Ternary alloy on the two-layer bcc(110) film: how to share the energy among clusters

The infinite two-layer bcc(110) film consists of the integer points (x, y, z) with z = 0 or 1 and x + y + z even, with metric R² = x² + 2y² + 2z². Each site holds an atom X, Y or Z. An X or Y has the energy −μ, and a pair of them has V, labelled by its symmetry class and species. Z has no energy.

class | R² | example | pairs per site
1 | 3 | (0,0,0) to (1,1,0), Δz = 0 | 2
1′ | 3 | (0,0,0) to (1,0,1), Δz = ±1 | 1

Bound the ground-state energy per site, E₀, for (V₁_XX, V₁_YY, V₁_XY, V₁′_XX, V₁′_YY, V₁′_XY, μ_X, μ_Y) = (3, 1, 3, 1, 2, −1, 7, 8), (6, 5, 3, 3, −4, 5, 16, 15) and (8, 2, 9, −6, 6, 4, 11, 13).

With θ and P the fractions of sites and of ordered pairs that hold those species, the energy per site is E = 2V₁_XX P₁_XX + 2V₁_YY P₁_YY + 4V₁_XY P₁_XY + V₁′_XX P₁′_XX + V₁′_YY P₁′_YY + 2V₁′_XY P₁′_XY − μ_X θ_X − μ_Y θ_Y. If a cluster's energy ε averages to E over its symmetry images, then E₀ ≥ min ε. Equal shares divide each coefficient by the number of such terms in the cluster. Optimized shares, from a linear program, move weight between terms that are congruent under the lattice's symmetries. Consistent marginals also allow differences of congruent products that are not in H, which average to zero too. Every bound is checked exactly on all states. The clusters need not be nested, and a site's letter also stands for its value.

sites | cluster | terms in θ_X, θ_Y, P₁_XX, P₁_YY, P₁_XY, P₁′_XX, P₁′_YY, P₁′_XY | states up to symmetry
4 | a (0,0,0), b (1,1,0), c (1,0,1), d (0,1,1) | 4, 4, 2, 2, 4, 2, 2, 4 | 27
5 | a (1,−1,0), b (0,0,0), c (2,0,0), d (1,1,0), e (1,0,1) | 5, 5, 4, 4, 8, 2, 2, 4 | 108
6 | a (0,0,0), b (2,0,0), c (1,1,0), d (1,0,1), e (0,1,1), f (2,1,1) | 6, 6, 4, 4, 8, 4, 4, 8 | 216
7 | a (1,−1,0), b (0,0,0), c (2,0,0), d (1,1,0), e (0,−1,1), f (1,0,1), g (0,1,1) | 7, 7, 6, 6, 12, 4, 4, 8 | 1215

The 4-site cluster can be checked by hand. The table below lists its states up to symmetry, with their sums of the terms in θ_X, θ_Y, P₁_XX, P₁_YY, P₁_XY, P₁′_XX, P₁′_YY, P₁′_XY, and their energies.
For (3, 1, 3, 1, 2, −1, 7, 8), equal shares for (θ_X, θ_Y, P₁_XX, P₁_YY, P₁_XY, P₁′_XX, P₁′_YY, P₁′_XY) are (−7/4, −2, 3, 1, 3, 1/2, 1, −1/2), which gives ε₁ ≥ −21/4.
For (6, 5, 3, 3, −4, 5, 16, 15), equal shares are (−4, −15/4, 6, 5, 3, 3/2, −2, 5/2), which gives ε₂ ≥ −21/2.
For (8, 2, 9, −6, 6, 4, 11, 13), equal shares are (−11/4, −13/4, 8, 2, 9, −3, 3, 2), which gives ε₃ ≥ −17/2.

abcd | sums of its terms | 4ε₁ | 4ε₂ | 4ε₃
ZZZZ | 0, 0, 0, 0, 0, 0, 0, 0 | 0 | 0 | 0
ZZZX | 1, 0, 0, 0, 0, 0, 0, 0 | −7 | −16 | −11
ZZZY | 0, 1, 0, 0, 0, 0, 0, 0 | −8 | −15 | −13
ZZXX | 2, 0, 1, 0, 0, 0, 0, 0 | −2 | −8 | 10
ZZXY | 1, 1, 0, 0, 1, 0, 0, 0 | −3 | −19 | 12
ZZYY | 0, 2, 0, 1, 0, 0, 0, 0 | −12 | −10 | −18
ZXZX | 2, 0, 0, 0, 0, 1, 0, 0 | −12 | −26 | −34
ZXZY | 1, 1, 0, 0, 0, 0, 0, 1 | −17 | −21 | −16
ZXXZ | 2, 0, 0, 0, 0, 0, 0, 0 | −14 | −32 | −22
ZXXX | 3, 0, 1, 0, 0, 1, 0, 0 | −7 | −18 | −13
ZXXY | 2, 1, 0, 0, 1, 0, 0, 1 | −12 | −25 | 9
ZXYZ | 1, 1, 0, 0, 0, 0, 0, 0 | −15 | −31 | −24
ZXYX | 2, 1, 0, 0, 1, 1, 0, 0 | −8 | −29 | −11
ZXYY | 1, 2, 0, 1, 0, 0, 0, 1 | −21 | −16 | −21
ZYZY | 0, 2, 0, 0, 0, 0, 1, 0 | −12 | −38 | −14
ZYXX | 2, 1, 1, 0, 0, 0, 0, 1 | −12 | −13 | 5
ZYXY | 1, 2, 0, 0, 1, 0, 1, 0 | −7 | −42 | 11
ZYYZ | 0, 2, 0, 0, 0, 0, 0, 0 | −16 | −30 | −26
ZYYX | 1, 2, 0, 0, 1, 0, 0, 1 | −13 | −24 | 7
ZYYY | 0, 3, 0, 1, 0, 0, 1, 0 | −16 | −33 | −19
XXXX | 4, 0, 2, 0, 0, 2, 0, 0 | 0 | −4 | −4
XXXY | 3, 1, 1, 0, 1, 1, 0, 1 | −5 | −11 | 18
XXYY | 2, 2, 1, 1, 0, 0, 0, 2 | −18 | 2 | 8
XYXY | 2, 2, 0, 0, 2, 1, 1, 0 | 0 | −40 | 24
XYYX | 2, 2, 0, 0, 2, 0, 0, 2 | −10 | −18 | 40
XYYY | 1, 3, 0, 1, 1, 0, 1, 1 | −13 | −27 | 14
YYYY | 0, 4, 0, 2, 0, 0, 2, 0 | −16 | −36 | −12

For (3, 1, 3, 1, 2, −1, 7, 8), take species X where 2x + z ≡ 0 mod 4; species Z for 2; otherwise species Y (4-site cell). Its moments (θ_X, θ_Y, P₁_XX, P₁_YY, P₁_XY, P₁′_XX, P₁′_YY, P₁′_XY) are (1/4, 1/2, 0, 1/2, 0, 0, 0, 1/4), so E₀ ≤ −21/4. The table gives a lowest state of each cluster under equal shares, and its lower bounds. Gaps, in brackets, are relative to the ordering energy (a uniformly random configuration’s energy minus this one’s), −8/3 + 21/4 = 31/12. Consistent marginals gain nothing over optimized shares on these clusters. An entry “same” repeats the bound to its left.

sites | lowest state | equal | optimized
4 | ZXYY | −21/4 | same
5 | YYYYX | −34/5 (60%) | −21/4
6 | XXZYYY | −35/6 (23%) | −21/4
7 | YYYYXZX | −241/42 (19%) | −21/4

So E₀ = −21/4. On 5 sites equal shares pick YYYYX, which, averaged over the cluster's symmetries, gives ⟨aˣ⟩ = 0 but ⟨eˣ⟩ = 1 (aˣ is 1 if a holds X, and otherwise 0), although these are congruent.

For (6, 5, 3, 3, −4, 5, 16, 15), take species X where 2x + z ≡ 0 mod 4; species Z for 3; otherwise species Y (4-site cell). Its moments are (1/4, 1/2, 0, 0, 1/4, 0, 1/2, 0), so E₀ ≤ −21/2. Gaps, in brackets, are relative to the ordering energy, −50/9 + 21/2 = 89/18. Consistent marginals gain nothing over optimized shares on these clusters.

sites | lowest state | equal | optimized
4 | ZYXY | −21/2 | same
5 | XYYXY | −67/5 (59%) | −21/2
6 | XXYZYY | −71/6 (27%) | −21/2
7 | YXXYYZY | −78/7 (13%) | −21/2

So E₀ = −21/2. On 5 sites equal shares pick XYYXY, which gives ⟨aʸ⟩ = 0 but ⟨eʸ⟩ = 1.

For (8, 2, 9, −6, 6, 4, 11, 13), take species X where y ≡ 0 mod 2; otherwise species Z (4-site cell). Its moments are (1/2, 0, 0, 0, 0, 1/2, 0, 0), so E₀ ≤ −17/2. Gaps, in brackets, are relative to the ordering energy, −8/9 + 17/2 = 137/18.

sites | lowest state | equal | optimized | marginals
4 | ZXZX | −17/2 | same | same
5 | ZXXZX | −63/5 (54%) | −26/3 (2.2%) | −17/2
6 | YYZZYY | −26/3 (2.2%) | −17/2 | same
7 | XZZXXZX | −65/7 (10%) | −17/2 | same

So E₀ = −17/2. On 5 sites optimized shares still allow ZXXZX (1/3), XZZXY (1/3) and YYYYZ (1/3), which give ⟨aʸeˣ⟩ = 0 but ⟨aˣeʸ⟩ = 1/3.

The linear programs for the two largest clusters took 0.08 s on 6 sites and 0.7 s on 7 sites.